The best shape of cluster for the t–J model on the frustrated diamond chain at n = 1/2

Spin-½ electrons move on an infinite one-dimensional lattice with sites A, B and C in each cell, and the operators c are projected so that no site is doubly occupied. Each cell's bonds, with the far end's cell offset in brackets, are of two types:
  α (sides): A–B, A–C, B–A(1), C–A(1), with t = −1, J = 2
  β (short diagonals): B–C, with t = −0.8, J = 1.28
Coordination numbers are 4 for A, and 3 for B and C.

  H = Σ_bonds [−t T_ij + J(S_i·S_j − (1/4) n_i n_j)],

with T_ij = Σ_σ (c†_iσ c_jσ + h.c.), n_i = n_i↑ + n_i↓ and S_i the spin at i. There are n = 1/2 electrons per site, or 3/2 per cell, and e is the ground-state energy per site.

Which of these clusters of seven sites gives the highest lower bound on e? Sites are named by position, so B1 is site B of cell 1.
  (a) A0 B0 A1 B1 A2 B2 C2
  (b) B0 C0 A1 B1 A2 B2 C2
  (c) A0 B0 C0 A1 B1 A2 B2
  (d) A0 B0 A1 B1 C1 A2 B2
  (e) B0 C0 A1 B1 C1 A2 B2
  (f) A0 B0 C0 A1 B1 C1 A2

Bounds are rounded outwards (lower ones down, upper ones up). Gaps come from the printed numbers.

Averaging a ground state over the lattice's symmetries keeps its energy and gives equivalent terms equal means. The equivalent sites are B ~ C. So if a cluster operator h has the same total coefficient, for each type of term, as one cell of H − μ Σ n_i, then 3e − 1.5μ = ⟨h⟩, which is at least the lowest level λ of h over all sectors of particle number and Sᶻ. Each bound has its own best μ, and a cluster's means refer to a mixture of the lowest states of h with the right density. A cell has four α bonds and one β bond, so with the sites numbered as listed, equal weights are:
cluster | bonds | shape | weight of a bond (α, β) | of a site (A, B)
(a) | α 12 23 34 45 56 57, β 67 | triangle, four dangling sites | 2/3, 1 | 1/3, 1/2
(b) | α 13 23 34 45 56 57, β 12 67 | two triangles | 2/3, 1/2 | 1/2, 2/5
(c) | α 12 13 24 34 45 56 67, β 23 | two triangles, three dangling sites | 4/7, 1 | 1/3, 1/2
(d) | α 12 23 34 35 46 56 67, β 45 | two triangles, three dangling sites | 4/7, 1 | 1/3, 1/2
(e) | α 13 23 34 35 46 56 67, β 12 45 | three triangles, one dangling site | 4/7, 1/2 | 1/2, 2/5
(f) | α 12 13 24 34 45 46 57 67, β 23 56 | four triangles | 1/2, 1/2 | 1/3, 1/2

Upper bounds come from trial states. Uncorrelated sites, filled at random, have energy −29/150. A Fermi sea with one fixed spin direction on each site in a quadrupled cell (hardly any net spin, densities that differ by up to 0.12 on equivalent sites) gives e ≤ −0.7575. Matrix-product states of bond dimension 16, 40 and 100 give e ≤ −1.0200, −1.0215 and −1.0216. Large domains of trial states with densities 1/3 and 2/3 give e ≤ −1.0383. A gap is the distance from a lower bound to −1.0383, relative to the energy −29/150 + 1.0383 ≈ 0.8450 gained over the uncorrelated sites.

Each bound is at its best μ. N lists the particle numbers in one optimal mixture, with uncertified probabilities.
cluster | equal weights | optimized weights | gap | N | seconds
(a) | −1.3916 | −1.2021 | 19% | 2 (0.118), 3 (0.205), 4 (0.646), 5 (0.031) | 0.5
(b) | −1.2141 | −1.1876 | 18% | 2 (0.27), 4 (0.73) | 0.3
(c) | −1.2836 | −1.1549 | 14% | 3 (0.41), 4 (0.56), 5 (0.03) | 0.5
(d) | −1.3139 | −1.1378 | 12% | 3 (0.38), 4 (0.62) | 0.5
(e) | −1.1845 | −1.0956 | 6.8% | 2 (0.29), 3 (0.29), 4 (0.14), 5 (0.28) | 0.4
(f) | −1.1103 | −1.0809 | 5.0% | 2 (0.10), 3 (0.39), 4 (0.27), 5 (0.24) | 0.2

Cluster (f) is best either way. Here a cluster with more bonds always gives the better optimized bound. Reweighting helps (a) most, by 0.1895.

The weights of (a), at μ = −1.87, round to
  h = 0.01 T_12 + 0.17 T_23 + 0.37 T_34 + 0.61 T_45 + 2.84(T_56 + T_57)/2 + 0.8 T_67 + 0.01 S_1·S_2 + 0.38 S_2·S_3 + 1.62 S_3·S_4 + 2.43 S_4·S_5 + 3.56(S_5·S_6 + S_5·S_7)/2 + 1.28 S_6·S_7 − 0.01 n_1 n_2 + 0.02 n_2 n_3 + 0.28 n_3 n_4 + 0.78 n_4 n_5 − 3.07(n_5 n_6 + n_5 n_7)/2 − 0.32 n_6 n_7 + 0.16 n_3 + 1.71 n_5 + 0.11 n_2 + 0.46 n_4 + 3.17(n_6 + n_7)/2.
With 0, 1, 2, … electrons the lowest levels are about 0.00, −0.39, −0.799, −0.803, −0.802, −0.801, −0.58, 0.0009. The proved minimum gives e ≥ [−0.8028 − 1.87 × 1.5]/3 = −1.2026. A separate certificate, not shown, has less rounded coefficients, and its own minimum over all particle numbers gives −1.2021.

The weights of (e), at μ = −1.66, round to
  h = 1.03(T_13 + T_23)/2 + 1.47(T_34 + T_35)/2 + 1.31(T_46 + T_56)/2 + 0.19 T_67 + 0.22 T_12 + 0.58 T_45 + 2.23(S_1·S_3 + S_2·S_3)/2 + 3.23(S_3·S_4 + S_3·S_5)/2 + 2.16(S_4·S_6 + S_5·S_6)/2 + 0.38 S_6·S_7 + 0.13 S_1·S_2 + 1.15 S_4·S_5 − 0.19(n_1 n_3 + n_2 n_3)/2 − 0.88(n_3 n_4 + n_3 n_5)/2 − 0.94(n_4 n_6 + n_5 n_6)/2 + 0.01 n_6 n_7 − 0.07 n_1 n_2 − 0.25 n_4 n_5 + 1.13 n_3 + 0.53 n_6 + 0.47(n_1 + n_2)/2 + 2.79(n_4 + n_5)/2 + 0.06 n_7.
The levels are about 0.00, −0.36, −0.797, −0.798, −0.797, −0.796, −0.69, −0.13. The proved minimum gives e ≥ [−0.7980 − 1.66 × 1.5]/3 = −1.0960. A separate certificate with less rounded coefficients gives −1.0956.

For (f), at μ = −1.66, h is the sum over rows of the coefficient times the average of the operators.
operators | equal share | mean at equal shares (uncertified) | optimized coefficient, rounded
T_ij on α bonds, total 4:
  T_12, T_13, T_57, T_67 | 1/2 | −0.35 | 1.46
  T_24, T_34, T_45, T_46 | 1/2 | −0.45 | 2.54
S_i·S_j on α bonds, total 8:
  S_1·S_2, S_1·S_3, S_5·S_7, S_6·S_7 | 1/2 | −0.18 | 1.96
  S_2·S_4, S_3·S_4, S_4·S_5, S_4·S_6 | 1/2 | −0.10 | 6.04
n_i n_j on α bonds, total −2:
  n_1 n_2, n_1 n_3, n_5 n_7, n_6 n_7 | 1/2 | 0.27 | −1.16
  n_2 n_4, n_3 n_4, n_4 n_5, n_4 n_6 | 1/2 | 0.23 | −0.84
n_i on A, total 1.66:
  n_1, n_7 | 2/3 | 0.63 | 0.62
  n_4 | 1/3 | 0.63 | 1.04
The terms that leave no choice add 0.8(T_23 + T_56)/2 + 1.28(S_2·S_3 + S_5·S_6)/2 − 0.32(n_2 n_3 + n_5 n_6)/2 + 3.32(n_2 + n_3 + n_5 + n_6)/4.
The levels are about 0.00, −0.34, −0.749, −0.752, −0.752, −0.754, −0.68, −0.15. The proved minimum gives e ≥ [−0.7545 − 1.66 × 1.5]/3 = −1.0815. A separate certificate with less rounded coefficients gives −1.0809. Equal weights let ⟨T_12⟩ exceed ⟨T_24⟩ by 0.10, and the optimum brings both to about −0.41.

The gap 0.0426 of (f) splits among the terms of H by the difference of their uncertified means:
term | coefficient per site | mean in the bound | in the best trial state | part of the gap
T_ij on α bonds | 4/3 | −0.4131 | −0.3288 | 0.1124
T_ij on β bonds | 4/15 | −0.0417 | −0.2611 | −0.0585
S_i·S_j on α bonds | 8/3 | −0.1221 | −0.1232 | −0.0029
n_i n_j on α bonds | −2/3 | 0.2452 | 0.2744 | −0.0195
S_i·S_j on β bonds | 32/75 | −0.0379 | −0.0193 | 0.0079
n_i n_j on β bonds | −8/75 | 0.1297 | 0.1001 | 0.0032

Two shapes can share H, each adding its own λ. Pairing (f) with (a), (b), (c), (d) or (e) gains nothing at this precision.

Result: −1.0809 ≤ e ≤ −1.0383, a gap of 5.0%. The lower bound comes from the separate certificate for cluster (f). The best single-domain mean-field energy found, −0.7575, is too high by 0.2808 to 0.3234.

With J tripled, the optimized bounds become (a) −2.6984, (b) −2.6371, (c) −2.6791, (d) −2.6497, (e) −2.5000 and (f) −2.5010, so now (e) is best.